The Neumann gap of a polyomino of 26 squares

· · · · · A · · · ·
· · · · B C · D · ·
· · · · · E · F G H
· · I · J K L M · ·
· · N O P Q R S · ·
T U V W · X · · · ·
Y · · · · Z · · · ·

With ∂ψ/∂n = 0 on the boundary of these 26 unit squares, the continuum −∇² has λ₁ = 0. Bound λ₂. Where does the comparison with a graph lose?

Bounds are rounded outwards (lower ones down, upper ones up). Widths come from the printed bounds.

Let m be the mean of ψ on a square. Over adjacent pairs, Σ(m − m′)² ≤ ∫|∇ψ|², and the variance within the squares is at most ∫|∇ψ|²/π². Adding the variances between and within them gives 1/λ₂ ≤ 1/a + 1/π², where a is the gap of the squares' graph Laplacian.

Dropping JP, LR, MS and VW leaves a tree. Join every pair of squares by its path. By Cauchy–Schwarz, 26/a is at most the largest total length of the paths through one link.

link | smaller side | sizes | each side's summed distances to it | total length
KQ | ABCDEFGHJKLM | 12, 14 | 29, 41 | 12×14 + 14×29 + 12×41 = 1066
PQ | INOPTUVWY | 9, 17 | 26, 47 | 9×17 + 17×26 + 9×47 = 1018
OP | INOTUVWY | 8, 18 | 18, 64 | 8×18 + 18×18 + 8×64 = 980
NO | INTUVY | 6, 20 | 11, 83 | 6×20 + 20×11 + 6×83 = 838
KL | DFGHLM | 6, 20 | 13, 65 | 6×20 + 20×13 + 6×65 = 770
LM | DFGHM | 5, 21 | 8, 85 | 5×21 + 21×8 + 5×85 = 698
NV | TUVY | 4, 22 | 6, 104 | 4×22 + 22×6 + 4×104 = 636
FM | DFGH | 4, 22 | 4, 106 | 4×22 + 22×4 + 4×106 = 600
UV | TUY | 3, 23 | 3, 126 | 3×23 + 23×3 + 3×126 = 516
EK | ABCE | 4, 22 | 5, 75 | 4×22 + 22×5 + 4×75 = 498
CE | ABC | 3, 23 | 2, 97 | 3×23 + 23×2 + 3×97 = 406
TU | TY | 2, 24 | 1, 149 | 2×24 + 24×1 + 2×149 = 370
FG | GH | 2, 24 | 1, 129 | 2×24 + 24×1 + 2×129 = 330
QR | RS | 2, 24 | 1, 79 | 2×24 + 24×1 + 2×79 = 230
QX | XZ | 2, 24 | 1, 79 | 2×24 + 24×1 + 2×79 = 230
TY | Y | 1, 25 | 0, 173 | 25 + 173 = 198
GH | H | 1, 25 | 0, 153 | 25 + 153 = 178
DF | D | 1, 25 | 0, 131 | 25 + 131 = 156
AC | A | 1, 25 | 0, 121 | 25 + 121 = 146
BC | B | 1, 25 | 0, 121 | 25 + 121 = 146
IN | I | 1, 25 | 0, 113 | 25 + 113 = 138
RS | S | 1, 25 | 0, 103 | 25 + 103 = 128
XZ | Z | 1, 25 | 0, 103 | 25 + 103 = 128
OW | W | 1, 25 | 0, 99 | 25 + 99 = 124
JK | J | 1, 25 | 0, 83 | 25 + 83 = 108

So a ≥ 1/41 and λ₂ ≥ 0.0243. The full Laplacian has the diagonal (1, 1, 3, 1, 2, 3, 2, 1, 1, 2, 4, 3, 3, 3, 3, 3, 4, 3, 2, 2, 2, 3, 2, 2, 1, 1). With 0.0599 taken off it, the pivots are 0.940, 0.940, 0.813, 0.940, 0.710, 1.88, 1.41, 0.229, 0.940, 1.94, 2.02, 2.44, 1.17, 1.88, 2.41, 1.84, 2.35, 1.57, −0.364, 1.94, 1.42, 1.59, 0.602, 2.28, 0.013, 0.0020. Only S's is negative, so a > 0.0599 and λ₂ ≥ 0.0595. From above, try a bilinear ψ with these corner values:

  ·   ·   ·   ·   ·  −7  −7   ·   ·   ·   ·
  ·   ·   ·   ·  −7  −7  −7 −14 −14   ·   ·
  ·   ·   ·   ·  −7  −6  −6 −13 −13 −14 −15
  ·   ·  13  13   0  −3  −5 −10 −12 −14 −15
  ·   ·  13  12   3  −1  −5  −8  −9   ·   ·
 21  20  15  12   7  −1  −4  −7  −8   ·   ·
 22  20  16  12  11  −3  −3   ·   ·   ·   ·
 22  22   ·   ·   ·  −3  −3   ·   ·   ·   ·

Summed from A to Z, ∫|∇ψ|² = (0 + 4 + 6 + 6 + 34 + 34 + 16 + 6 + 4 + 112 + 64 + 106 + 52 + 34 + 334 + 256 + 76 + 60 + 12 + 16 + 124 + 76 + 94 + 24 + 16 + 0)/6 = 261, ∫ψ² = (1764 + 1642 + 1524 + 6564 + 916 + 5200 + 6328 + 7572 + 5854 + 58 + 472 + 1816 + 3448 + 6100 + 2764 + 268 + 310 + 1326 + 2310 + 15508 + 11404 + 6844 + 4012 + 282 + 16648 + 324)/36 = 6181/2 and ∫ψ = −1. Without its mean, ψ gives λ₂ ≤ 0.0845. On triangles of diameter h, Crouzeix–Raviart elements with Liu's correction, and conforming linear ones, give these lower and upper bounds:

h | edges | lower | upper | width/upper | time
1 | 179 | 0.0661 | 0.0850 | 22% | 20 ms
1/2 | 670 | 0.0708 | 0.0785 | 9.8% | 20 ms
1/4 | 2588 | 0.0729 | 0.0761 | 4.2% | 50 ms
1/8 | 10168 | 0.0738 | 0.0751 | 1.7% | 0.5 s (also bounding λ₃ to λ₆)

Test each step on an accurate normalized trial state, of energy 0.07445 (uncertified). Its Σ(m − m′)² is 0.06087, which is 82% of that energy. Its means carry 99.4% of the norm, and their Rayleigh quotient on the graph is 0.0612, against a ≈ 0.0599. The largest jumps in m are 0.12 at OP, 0.085 at PQ, 0.072 at NO and 0.069 at UV.